An electron in a disc with a harmonic potential: hypervirial bounds

In effective atomic units, H = −½∇² + 0.005r² acts in the 2D continuum region r < 5, with ψ = 0 at r = 5. States go as e^(imφ). Use moments of the density to locate E, the lowest level with m = −1, and its force on the wall at r = R = 5, meaning −∂E/∂R at fixed potential. Levels are counted within that sector.

Bounds, including intermediate ones, are rounded outwards (lower ones down, upper ones up), and the e at which the search starts is rounded down. Gaps come from the printed numbers.

With r = 5x and e = 50E, u = √r × (radial function) obeys −u″ + Qu = eu, where Q = (3/4)/x² + (25/4)x². Let ∫u² dx = 1 and w = u′(1)². For g(0) = 0, the commutator with g∂ + ∂g gives ⟨Dg⟩ = g(1)w, where Dg = ½g‴ + 2(e − Q)g′ − Q′g. So
  g = x: w = 2e − 25⟨x²⟩
  g = x²: w = 4e⟨x⟩ − (3/2)⟨1/x⟩ − (75/2)⟨x³⟩
  g = x³: w = 6e⟨x²⟩ − 50⟨x⁴⟩
  g = x⁴: w = 8e⟨x³⟩ + (15/2)⟨x⟩ − (125/2)⟨x⁵⟩
  g = x⁵: w = 10e⟨x⁴⟩ + 24⟨x²⟩ − 75⟨x⁶⟩
  g = x⁶: w = 12e⟨x⁵⟩ + (105/2)⟨x³⟩ − (175/2)⟨x⁷⟩
  g = x⁷: w = 14e⟨x⁶⟩ + 96⟨x⁴⟩ − 100⟨x⁸⟩
  g = x⁸: w = 16e⟨x⁷⟩ + (315/2)⟨x⁵⟩ − (225/2)⟨x⁹⟩
If Dg > 0 inside and g(1) ≤ 0, the two sides have opposite signs, so no level has that e. Dg is linear in e, so checking two energies excludes all between. The windows below are placed knowing the levels, from local-energy bounds.

Since 0.005r² ≥ 0, and the lowest level without it is at least 0.2936, E ≥ 0.2936. The search therefore starts at e = 14.

g = 2x − 6x² + 43x³ − 179x⁴ + 297x⁵ − 214x⁶ + 57x⁷ has g(1) = 0 and
  x·Dg = e(4x − 24x² + 258x³ − 1432x⁴ + 2970x⁵ − 2568x⁶ + 798x⁷) + 9 − (2685/2)x² + 7078x³ − 11010x⁴ + 3322x⁵ + (22375/2)x⁶ − 22275x⁷ + 18725x⁸ − 5700x⁹.
At e = 14 that is 9 + 56x − (3357/2)x² + 10690x³ − 31058x⁴ + 44902x⁵ − (49529/2)x⁶ − 11103x⁷ + 18725x⁸ − 5700x⁹, which stays above 1.1 on 0 < x < 1, coming closest near x = 0.81.
At e = 15.5 that is 9 + 62x − (3429/2)x² + 11077x³ − 33206x⁴ + 49357x⁵ − (57233/2)x⁶ − 9906x⁷ + 18725x⁸ − 5700x⁹, which stays above 0.48 on 0 < x < 1, coming closest near x = 0.53.
This excludes 14 ≤ e ≤ 15.5.

g = 4x − 5x² + 80x³ − 317x⁴ + 354x⁵ − 200x⁷ + 84x⁸ has g(1) = 0 and
  x·Dg = e(8x − 20x² + 480x³ − 2536x⁴ + 3540x⁵ − 2800x⁷ + 1344x⁸) + 15/2 − (4755/2)x² + 8396x³ + (375/2)x⁴ − 23200x⁵ + (66085/2)x⁶ − 26550x⁷ + 20000x⁹ − 9450x¹⁰.
At e = 15.5 that is 15/2 + 124x − (5375/2)x² + 15836x³ − (78241/2)x⁴ + 31670x⁵ + (66085/2)x⁶ − 69950x⁷ + 20832x⁸ + 20000x⁹ − 9450x¹⁰, which stays above 0.13 on 0 < x < 1, coming closest near x = 0.23.
At e = 16 that is 15/2 + 128x − (5395/2)x² + 16076x³ − (80777/2)x⁴ + 33440x⁵ + (66085/2)x⁶ − 71350x⁷ + 21504x⁸ + 20000x⁹ − 9450x¹⁰, which stays above 0.033 on 0 < x < 1, coming closest near x = 0.51.
This excludes 15.5 ≤ e ≤ 16.

g = 2x − x² − 187x³ + 848x⁴ − 1425x⁵ + 1045x⁶ − 282x⁷ has g(1) = 0 and
  x·Dg = e(4x − 4x² − 1122x³ + 6784x⁴ − 14250x⁵ + 12540x⁶ − 3948x⁷) + 3/2 + 6360x² − 34250x³ + 54900x⁴ − 17722x⁵ − 53000x⁶ + 106875x⁷ − (182875/2)x⁸ + 28200x⁹.
At e = 25 that is 3/2 + 100x + 6260x² − 62300x³ + 224500x⁴ − 373972x⁵ + 260500x⁶ + 8175x⁷ − (182875/2)x⁸ + 28200x⁹, which stays above 1.4 on 0 < x < 1, coming closest near x = 0.39.
At e = 32 that is 3/2 + 128x + 6232x² − 70154x³ + 271988x⁴ − 473722x⁵ + 348280x⁶ − 19461x⁷ − (182875/2)x⁸ + 28200x⁹, which stays above 0.87 on 0 < x < 1, coming closest near x = 0.74.
This excludes 25 ≤ e ≤ 32.

Local-energy bounds show that the lowest level is the only one between e = 16 and 25, with the next Δ ≈ 34.6 higher. For each degree of g, linear programs extend chains of excluded windows inwards from those two values until the steps become small, each aimed part of the way to the known level and checked exactly. On what is left, any g with g(1) = 1 puts w between the extremes of Dg.
degree | new windows | e ≥ | e ≤ | gap/Δ | w ≥ | w ≤ | seconds
4 | 0 | 16.0 | 25.0 | 0.26 | 23 | 42 | 0.07
6 | 0 | 16.0 | 25.0 | 0.26 | 24 | 42 | 0.08
8 | 9 | 16.2 | 18.1 | 0.055 | 24.5 | 28.0 | 0.3
10 | 15 | 16.64 | 16.77 | 0.0038 | 25.26 | 25.49 | 0.5
12 | 13 | 16.7218 | 16.7288 | 2.0e-4 | 25.407 | 25.422 | 0.6
14 | 6 | 16.7240 | 16.7286 | 1.3e-4 | 25.4121 | 25.4208 | 0.5
16 | 9 | 16.7263 | 16.7283 | 5.8e-5 | 25.4165 | 25.4203 | 0.7
The best of these give 0.334526 ≤ E ≤ 0.334566, and the force w/(2R³) = w/250 lies between 0.101666 and 0.101682.

The eigenfunction has e ≈ 16.73, ⟨x⟩ ≈ 0.5416 and ⟨x²⟩ ≈ 0.3215 (uncertified), so the first relation reads w ≈ 33.46 − 8.04 ≈ 25.4.